Order of two Bloch levels at Γ in a body-centred cubic lattice with space group Ia3̄d

A particle in the infinite continuum has H = −∇² + V, with

V = 2 C₁
C₁ = sin 3x sin 2y cos z − cos 3x sin y sin 2z + cyclic

Lengths are in units of a/2π and energies of (2πħ/a)²/2m, for a cube of side a. Reciprocal vectors G = (h, j, l) have integer entries with h + j + l even, and |G|² = h² + j² + l².

At Bloch vector k = (0, 0, 0), sector A is even under (x, y, z) → (x + π, −y, z), and odd under (x, y + π, −z) and (−z + π/2, y + π/2, −x + 3π/2). Sector B is even under (−y + 3π/2, −x + π/2, z + π/2), and odd under (x + π, −y, z) and (x, y + π, −z). Bound their lowest levels, E_A and E_B, and Δ = E_B − E_A. “+ cyclic” adds the two images, under x → y → z → x, of all the terms before it in its sum.

Bounds are rounded outwards (lower ones down, upper ones up), and each term in a sum's upper bound is rounded up. Percentages and bounds on Δ come from the printed numbers.

Term by term V ≥ −(2×6) = −12, and subdividing the cell proves V ≥ v = −4.11.

Sector A has symmetrized waves of kinetic energy 2, 6, 10, …, of which 13 are needed.

function | kinetic energy t | mean square
f₁ = sin x sin y − cos y cos z | 2 | 1/2
f₂ = cos 2x cos y cos z + sin x sin y cos 2z | 6 | 1/4
f₃ = sin 3x sin y + cos y cos 3z | 10 | 1/2
f₄ = sin 3x sin y cos 2z − cos 2x cos y cos 3z | 14 | 1/4
f₅ = cos 2x cos 3y cos z − sin x sin 3y cos 2z | 14 | 1/4
f₆ = cos 4x cos y cos z − sin x sin y cos 4z | 18 | 1/4
f₇ = sin 3x sin 3y − cos 3y cos 3z | 18 | 1/2
f₈ = cos x sin 4y sin z | 18 | 1/8
f₉ = sin 4x sin 2z + sin 2x sin 4z | 20 | 1/2
f₁₀ = sin 3x sin 3y cos 2z + cos 2x cos 3y cos 3z | 22 | 1/4
f₁₁ = sin 4x cos 2y sin 2z − sin 2x cos 2y sin 4z | 24 | 1/4
f₁₂ = cos 4x cos 3y cos z + sin x sin 3y cos 4z | 26 | 1/4
f₁₃ = cos 3x sin 4y sin z − cos x sin 4y sin 3z | 26 | 1/4

C₁f₁ = (1/4) f₂ − (1/4) f₃ − (1/4) f₄ − (1/4) f₅ − (1/4) f₆ − (1/4) f₇ − (1/2) f₈ − (1/4) f₉ − (1/4) f₁₀ + (1/4) f₁₁ + (1/4) f₁₂ + (1/4) f₁₃
Vf₁ = 0.5 f₂ − 0.5 f₃ − 0.5 f₄ − 0.5 f₅ − 0.5 f₆ − 0.5 f₇ − f₈ − 0.5 f₉ − 0.5 f₁₀ + 0.5 f₁₁ + 0.5 f₁₂ + 0.5 f₁₃

So f₁ has energy θ = 2, and squared couplings (after normalization) w₂ = 0.5²/2 = 0.125, w₃ = 0.5² = 0.25, w₄ = 0.5²/2 = 0.125, w₅ = 0.5²/2 = 0.125, w₆ = 0.5²/2 = 0.125, w₇ = 0.5² = 0.25, w₈ = 1²/4 = 0.25, w₉ = 0.5² = 0.25, w₁₀ = 0.5²/2 = 0.125, w₁₁ = 0.5²/2 = 0.125, w₁₂ = 0.5²/2 = 0.125 and w₁₃ = 0.5²/2 = 0.125. W = V − v is nonnegative with mean 4.11 in f₁, so Cauchy–Schwarz gives W ≥ |Wf₁⟩⟨Wf₁|/⟨f₁, Wf₁⟩ (Aronszajn). This rank-one term lifts the lowest level of −∇² + v from −2.11 to at least E, for any E between that and the next level, 1.89, at which Σ w/(t + v − E) ≤ 4.11²/(E + 2.11) − 4.11. At E = 1.52 the left side is 0.125/0.37 + 0.25/4.37 + 0.25/8.37 + 0.625/12.37 + 0.25/14.37 + 0.125/16.37 + 0.125/18.37 + 0.25/20.37 ≤ 0.338 + 0.058 + 0.030 + 0.051 + 0.018 + 0.008 + 0.007 + 0.013 = 0.523 and the right is at least 0.543, so E_A ≥ 1.52. V averages 0.5 in f₂, so f₁ + u f₂ has energy (2 + 0.5 u + 3.25 u²)/(1 + 0.5 u²), and u = −0.11 gives E_A ≤ 1.98.

Sector B starts at t = 2, 6, 6, …, of which 15 are needed.

function | t | mean square
g₁ = cos x sin z − sin y cos z | 2 | 1/2
g₂ = cos 2x sin y cos z + cos x cos 2y sin z | 6 | 1/4
g₃ = sin x cos y cos 2z | 6 | 1/8
g₄ = sin 3x cos y + sin x cos 3y | 10 | 1/2
g₅ = cos 3x sin z + sin 3y cos z | 10 | 1/2
g₆ = cos 3x cos 2y sin z − cos 2x sin 3y cos z | 14 | 1/4
g₇ = cos 2x sin y cos 3z − cos x cos 2y sin 3z | 14 | 1/4
g₈ = cos 4x sin y cos z − cos x cos 4y sin z | 18 | 1/4
g₉ = cos 3x sin 3z − sin 3y cos 3z | 18 | 1/2
g₁₀ = sin 3x cos 3y cos 2z | 22 | 1/8
g₁₁ = cos 3x cos 2y sin 3z + cos 2x sin 3y cos 3z | 22 | 1/4
g₁₂ = sin 4x sin 2y sin 2z + sin 2x sin 4y sin 2z | 24 | 1/4
g₁₃ = sin 2x sin 2y sin 4z | 24 | 1/8
g₁₄ = cos 4x sin y cos 3z + cos x cos 4y sin 3z | 26 | 1/4
g₁₅ = sin 3x cos y cos 4z + sin x cos 3y cos 4z | 26 | 1/4

C₁g₁ = −(1/4) g₂ + (1/2) g₃ − (1/4) g₄ + (1/4) g₅ − (1/4) g₆ + (1/4) g₇ − (1/4) g₈ + (1/4) g₉ + (1/2) g₁₀ − (1/4) g₁₁ + (1/4) g₁₂ − (1/2) g₁₃ + (1/4) g₁₄ − (1/4) g₁₅
Vg₁ = −0.5 g₂ + g₃ − 0.5 g₄ + 0.5 g₅ − 0.5 g₆ + 0.5 g₇ − 0.5 g₈ + 0.5 g₉ + g₁₀ − 0.5 g₁₁ + 0.5 g₁₂ − g₁₃ + 0.5 g₁₄ − 0.5 g₁₅

Here θ = 2, and w₂ = 0.5²/2 = 0.125, w₃ = 1²/4 = 0.25, w₄ = 0.5² = 0.25, w₅ = 0.5² = 0.25, w₆ = 0.5²/2 = 0.125, w₇ = 0.5²/2 = 0.125, w₈ = 0.5²/2 = 0.125, w₉ = 0.5² = 0.25, w₁₀ = 1²/4 = 0.25, w₁₁ = 0.5²/2 = 0.125, w₁₂ = 0.5²/2 = 0.125, w₁₃ = 1²/4 = 0.25, w₁₄ = 0.5²/2 = 0.125 and w₁₅ = 0.5²/2 = 0.125. Now W has mean 4.11, and E = 1.29 lies between −2.11 and 1.89. The sum is 0.375/0.6 + 0.5/4.6 + 0.25/8.6 + 0.375/12.6 + 0.375/16.6 + 0.375/18.6 + 0.25/20.6 ≤ 0.625 + 0.109 + 0.030 + 0.030 + 0.023 + 0.021 + 0.013 = 0.851, against 4.11²/3.4 − 4.11 ≥ 0.858, so E_B ≥ 1.29. V averages 0 in g₃, so g₁ + u g₃ has energy (2 + 0.5 u + 1.5 u²)/(1 + 0.25 u²), and u = −0.25 gives E_B ≤ 1.94.

So far −0.69 ≤ Δ ≤ 0.42, which leaves the order open. Now let P project on a sector's n functions of least kinetic energy, listed above or not. Ritz's upper bound ignores the rest. Schur's lower bound keeps the couplings to them, but lowers V to −4.11 among them. Aronszajn's lowers W = V + 4.11 ≥ 0 to WP(PWP)⁻¹PW, and also bounds the second level, which Temple's inequality needs.

sector | n | Ritz (upper) | Schur | Aronszajn | Temple | (upper − best lower)/splitting | time
A | 1 | 2.00 | 1.49 | 1.53 | −7.72 | 419% | 4 ms
A | 4 | 1.95 | 1.81 | 1.81 | 1.57 | 125% | 4 ms
A | 11 | 1.885 | 1.838 | 1.839 | 1.714 | 41% | 5 ms
A | 26 | 1.84849 | 1.84809 | 1.84810 | 1.84515 | 0.35% | 6 ms
A | 58 | 1.848163 | 1.848134 | 1.848134 | 1.847787 | 0.026% | 13 ms
A | 129 | 1.84813610 | 1.84813606 | 1.84813606 | 1.84813532 | 3.6×10⁻⁵% | 38 ms
B | 1 | 2.00 | 1.22 | 1.29 | no bound | 633% | 4 ms
B | 3 | 1.90 | 1.64 | 1.66 | 1.21 | 214% | 4 ms
B | 9 | 1.812 | 1.716 | 1.720 | 1.364 | 82% | 4 ms
B | 21 | 1.7381 | 1.7356 | 1.7357 | 1.7185 | 2.1% | 5 ms
B | 49 | 1.736035 | 1.735936 | 1.735938 | 1.734474 | 0.086% | 10 ms
B | 109 | 1.73594381 | 1.73594347 | 1.73594348 | 1.73593581 | 0.00029% | 28 ms

Hence −0.11219262 ≤ Δ ≤ −0.11219225, and B is lower. Among all the levels at this k (uncertified), E_A is shared by bands 11 to 13 and E_B is shared by bands 9 and 10.

First-order perturbation theory gives Δ = 0, missing the splitting. Second order gives 2 − 0.125/4 − 0.25/8 − 0.25/12 − 0.625/16 − 0.25/18 − 0.125/20 − 0.125/22 − 0.25/24 ≈ 1.8414 for A, which is provably too low, by about 6.0% of |Δ|. For B it gives 2 − 0.375/4 − 0.5/8 − 0.25/12 − 0.375/16 − 0.375/20 − 0.375/22 − 0.25/24 ≈ 1.7533, which is provably too high, by about 15% of |Δ|.

Against E_A ≈ 1.84814, at n = 11 the Ritz value, 1.88435, is 0.03621 too high and the Schur bound, 1.83874, is 0.00940 too low. The omitted part of the state has mean kinetic energy 22 and mean potential 0.1 (uncertified), where the bound assumes −4.11. Giving every omitted function the least of their kinetic energies, 20, makes the Schur bound 1.83004, which multiplies its error by 1.9. Using the floor −12 instead makes the Schur bound 1.79410, which multiplies its error by 5.7.